Quenched free energy of a disordered monomer–dimer gas on a ladder

Dimers cover bonds of an infinite two-leg ladder without sharing sites. A step adds a rung, with weight u for a dimer on it, and x for each dimer from it to the next rung. Steps are independently of type A with u = 1 or B with u = 6, with probabilities 2/3 and 1/3, and x = 4 throughout. Bound γ = lim ⟨ln Z⟩/N = −βf per step.

Bounds are rounded outwards (lower ones down, upper ones up), as are the least and greatest ratios below. Gaps come from the printed numbers.

The state is the number of dimers that reach forward, 0, 1 or 2. From the old state (row) to the new (column), the transfer matrices are A = [2 8 16; 1 4 0; 1 0 0] and B = [7 8 16; 1 4 0; 1 0 0].

By Jensen, averaging Z itself bounds γ from above: (2/3)A + (1/3)B = [11 24 48; 3 12 0; 3 0 0]/3 has the characteristic polynomial 3λ³ − 23λ² − 28λ + 192 and top eigenvalue 7.8128, so γ ≤ 2.0558. Multiplying each type's matrix by some c > 0 only adds ⟨ln c⟩ to γ, but can improve this annealed bound (Morita). Annealing shifts the types' frequencies to 0.588 and 0.412, and c = (7, 5) counters that. It gives [63 152 304; 19 76 0; 19 0 0]/3, with eigenvalue 48.2784, and subtracting (2/3) ln 7 + (1/3) ln 5 leaves γ ≤ 2.0433. Such weights on runs of 2, 3 and 4 steps give 2.043049, 2.0430357 and 2.0430304. From below, ln Z is convex in the entries' logarithms, so each entry may be replaced by its geometric mean: [3.0366 8 16; 1 4 0; 1 0 0] has eigenvalue 7.4772, and γ ≥ 2.0118.

End the product of matrices with the column e = (4, 1, 1), which doesn't change γ. A step M after the k steps W multiplies Z by a weighted mean of the ratios of WMe's components to We's, whatever came earlier. So the mean logarithms of the least and greatest ratio bound γ.
k = 0: Ae = (32, 8, 4): 4 to 8; Be = (52, 8, 4): 4 to 13. So ln 4 ≤ γ ≤ (2/3) ln 8 + (1/3) ln 13, or 1.386 ≤ γ ≤ 2.242.
k = 1: AAe = (192, 64, 32): 6 to 8; ABe = (232, 84, 52): 29/4 to 13; BAe = (352, 64, 32): 88/13 to 8; BBe = (492, 84, 52): 123/13 to 13. So (4/9) ln 6 + (2/9) ln(29/4) + (2/9) ln(88/13) + (1/9) ln(123/13) ≤ γ ≤ (2/3) ln 8 + (1/3) ln 13, or 1.911 ≤ γ ≤ 2.242.
k = 2: AAAe = (1408, 448, 192): 6 to 22/3; AABe = (1968, 568, 232): 29/4 to 41/4; ABAe = (1728, 608, 352): 88/13 to 216/29; ABBe = (2488, 828, 492): 123/13 to 311/29; BAAe = (2368, 448, 192): 6 to 7; BABe = (3128, 568, 232): 29/4 to 391/44; BBAe = (3488, 608, 352): 88/13 to 152/21; BBBe = (4948, 828, 492): 123/13 to 10.057. The unrounded ratios give 1.911 ≤ γ ≤ 2.091.
k = 3: AAAAe = (9472, 3200, 1408): 74/11 to 22/3; AAABe = (12192, 4240, 1968): 381/44 to 41/4; AABAe = (13952, 4160, 1728): 872/123 to 216/29; AABBe = (19472, 5800, 2488): 9.894 to 311/29; ABAAe = (11392, 4160, 2368): 178/27 to 130/19; ABABe = (14512, 5400, 3128): 907/108 to 391/44; ABBAe = (17472, 5920, 3488): 7.022 to 7.150; ABBBe = (24392, 8260, 4948): 9.803 to 10.057; BAAAe = (16512, 3200, 1408): 258/37 to 22/3; BAABe = (22032, 4240, 1968): 9.304 to 41/4; BABAe = (22592, 4160, 1728): 7.222 to 216/29; BABBe = (31912, 5800, 2488): 10.202 to 311/29; BBAAe = (23232, 4160, 2368): 726/109 to 130/19; BBABe = (30152, 5400, 3128): 8.644 to 391/44; BBBAe = (34912, 5920, 3488): 7.055 to 7.150; BBBBe = (49132, 8260, 4948): 9.929 to 10.057. The unrounded ratios give 2.020 ≤ γ ≤ 2.087.

Gaps are relative to the plain annealed bound's excess over the last row's midpoint, 0.0128.
k | sequences | γ ≥ | γ ≤ | gap | time
3 | 16 | 2.020 | 2.087 | 523% | <0.01 s
4 | 32 | 2.020 | 2.052 | 250% | <0.01 s
5 | 64 | 2.039 | 2.051 | 94% | <0.01 s
6 | 128 | 2.0393 | 2.0445 | 41% | <0.01 s
7 | 256 | 2.0424 | 2.0444 | 16% | <0.01 s
8 | 512 | 2.04241 | 2.04328 | 6.8% | <0.01 s
10 | 2,048 | 2.04292 | 2.04308 | 1.3% | 0.01 s
12 | 8,192 | 2.043012 | 2.043037 | 0.20% | 0.05 s
14 | 32,768 | 2.0430267 | 2.0430309 | 0.033% | 0.2 s
16 | 131,072 | 2.04302915 | 2.04302986 | 0.0055% | 0.8 s

The periodic chain ABA = [156 496 608; 62 184 176; 38 88 112] grows at 2.0411 per step, below γ. Long pure stretches, with eigenvalues 6.978577 and 9.951858, give 2.0611, above γ.